A waveguide of width 3 with two bulges

x | 0 | 3 | 5 | 6 | 12 | 18 | 22 | 24 | 28 | 34 | 36
ceiling | 3 | 5 | 6 | 5 | 1 | 2 | 4 | 5 | 7 | 7 | 6
floor | 0 | 1 | 0 | 1 | 0 | 1 | 2 | 3 | 2 | 2 | 3

Two hard walls run straight between these heights, and level beyond them. Bound the eigenvalues λₙ of −∇² below the continuum.

Bounds are rounded outwards (lower ones down, upper ones up), and all levels with the potential V are rounded down. Gaps and percentages come from the printed numbers.

The continuum's edge is π²/9 = 1.096623. A cross-section of width w costs at least V = π²/w², so the lowest level of −f″ + Vf is a lower bound. Trial states f(x) times the local transverse ground state instead see W = V + (π²(a² + ab + b²)/3 + (a − b)²/4)/w², where a and b are the floor's and ceiling's slopes. So every level of −f″ + Wf is an upper bound (Born–Huang).

x | w | a, b | Ww²
0 to 3 | 3 to 4 | 1/3, 2/3 | 34π²/27 + 1/36 = 12.46
3 to 5 | 4 to 6 | −1/2, 1/2 | 13π²/12 + 1/4 = 10.94
5 to 6 | 6 to 4 | 1, −1 | 4π²/3 + 1 = 14.16
6 to 12 | 4 to 1 | −1/6, −2/3 | 43π²/36 + 1/16 = 11.85
12 to 18 | 1 | 1/6, 1/6 | 37π²/36 = 10.14
18 to 22 | 1 to 2 | 1/4, 1/2 | 55π²/48 + 1/64 = 11.32
22 to 24 | 2 | 1/2, 1/2 | 5π²/4 = 12.34
24 to 28 | 2 to 5 | −1/4, 1/2 | 17π²/16 + 9/64 = 10.63
28 to 34 | 5 | 0, 0 | π² = 9.870
34 to 36 | 5 to 3 | 1/2, −1/2 | 13π²/12 + 1/4 = 10.94

At the energy edge − κ², the solution that decays on the left starts with f′/f = κ. By Sturm, a level lies lower exactly if f has a node or ends with f′/f < −κ. In unit steps, integrate with each step's least V at κ = 0.8, and with its largest W at κ = 0.76. The integration carries unrounded values.

to x | w there | least V | f′/f | largest W | f′/f
1 | 10/3 | 0.888 | 0.693 | 1.384 | 0.901
2 | 11/3 | 0.734 | 0.579 | 1.121 | 0.801
3 | 4 | 0.617 | 0.472 | 0.926 | 0.680
4 | 5 | 0.395 | 0.276 | 0.684 | 0.508
5 | 6 | 0.274 | 0.063 | 0.438 | 0.279
6 | 4 | 0.274 | −0.123 | 0.885 | 0.485
7 | 7/2 | 0.617 | 0.033 | 0.967 | 0.616
8 | 3 | 0.806 | 0.336 | 1.317 | 0.840
9 | 5/2 | 1.097 | 0.678 | 1.896 | 1.137
10 | 2 | 1.579 | 1.005 | 2.963 | 1.542
11 | 3/2 | 2.467 | 1.390 | 5.267 | 2.169
12 | 1 | 4.386 | 1.969 | 11.851 | 3.365
13 | 1 | 9.870 | 3.065 | 10.144 | 3.103
14 | 1 | 9.870 | 3.068 | 10.144 | 3.102
15 | 1 | 9.870 | 3.068 | 10.144 | 3.102
16 | 1 | 9.870 | 3.068 | 10.144 | 3.102
17 | 1 | 9.870 | 3.068 | 10.144 | 3.102
18 | 1 | 9.870 | 3.068 | 10.144 | 3.102
19 | 5/4 | 6.317 | 2.425 | 11.325 | 3.287
20 | 3/2 | 4.386 | 1.990 | 7.248 | 2.597
21 | 7/4 | 3.223 | 1.674 | 5.033 | 2.131
22 | 2 | 2.467 | 1.432 | 3.698 | 1.792
23 | 2 | 2.467 | 1.419 | 3.084 | 1.609
24 | 2 | 2.467 | 1.418 | 3.084 | 1.602
25 | 11/4 | 1.305 | 0.985 | 2.657 | 1.469
26 | 7/2 | 0.806 | 0.689 | 1.405 | 1.006
27 | 17/4 | 0.546 | 0.465 | 0.868 | 0.693
28 | 5 | 0.395 | 0.273 | 0.588 | 0.454
29 | 5 | 0.395 | 0.164 | 0.395 | 0.220
30 | 5 | 0.395 | 0.086 | 0.395 | 0.073
31 | 5 | 0.395 | 0.021 | 0.395 | −0.052
32 | 5 | 0.395 | −0.041 | 0.395 | −0.192
33 | 5 | 0.395 | −0.109 | 0.395 | −0.403
34 | 5 | 0.395 | −0.193 | 0.395 | −0.919
35 | 4 | 0.395 | −0.320 | 0.684 | −6.0
36 | 3 | 0.617 | −0.240 | 1.216 | node

The first ends above −0.8 with no node, so no level is below 0.4566. The second has a node, so λ₁ ≤ 0.5191. These and finer steps give these levels, where with V only the first is a bound:

step | levels with V | with W
1 | 0.4666, 0.5367, 0.6714, 0.9697, 0.9722 | 0.5047, 0.8048, 0.8753
1/4 | 0.4765, 0.5934, 0.7053, 1.0228, 1.0308 | 0.4908, 0.7542, 0.7547, 1.08959
1/32 | 0.4798, 0.6138, 0.7166, 1.0398, 1.0482 | 0.4874, 0.7258, 0.7422, 1.0743

Cutting off a lead 1.5 widths down with a Robin wall of coefficient κ leaves a tail that costs at least its threshold minus κ². So λₙ is at least the smaller of that and the cut region's n-th level, which finite elements bound by Lehmann–Goerisch. The same functions, with tails that decay at the rate κ, give upper bounds. Binding is the edge minus the upper bound.

n | κ | lower | upper | binding/edge | gap/binding
1 | 0.7814 | 0.485801 | 0.485802 | 55.7% | 0.00016%
2 | 0.6412 | 0.685377 | 0.685390 | 37.5% | 0.0032%
3 | 0.5996 | 0.737009 | 0.737010 | 32.8% | 0.00028%
4 | 0.1747 | 1.06609 | 1.06610 | 2.78% | 0.033%

Neumann cuts at x = 0 and 36 leave level 5 at or above 1.140, so exactly four levels lie below the edge. Of the binding energies of the first four, in steps of 1/32, V gives 101%, 117%, 106% and 186%, and W gives 100%, 90%, 99% and 73%. The stepped V also has one spurious level.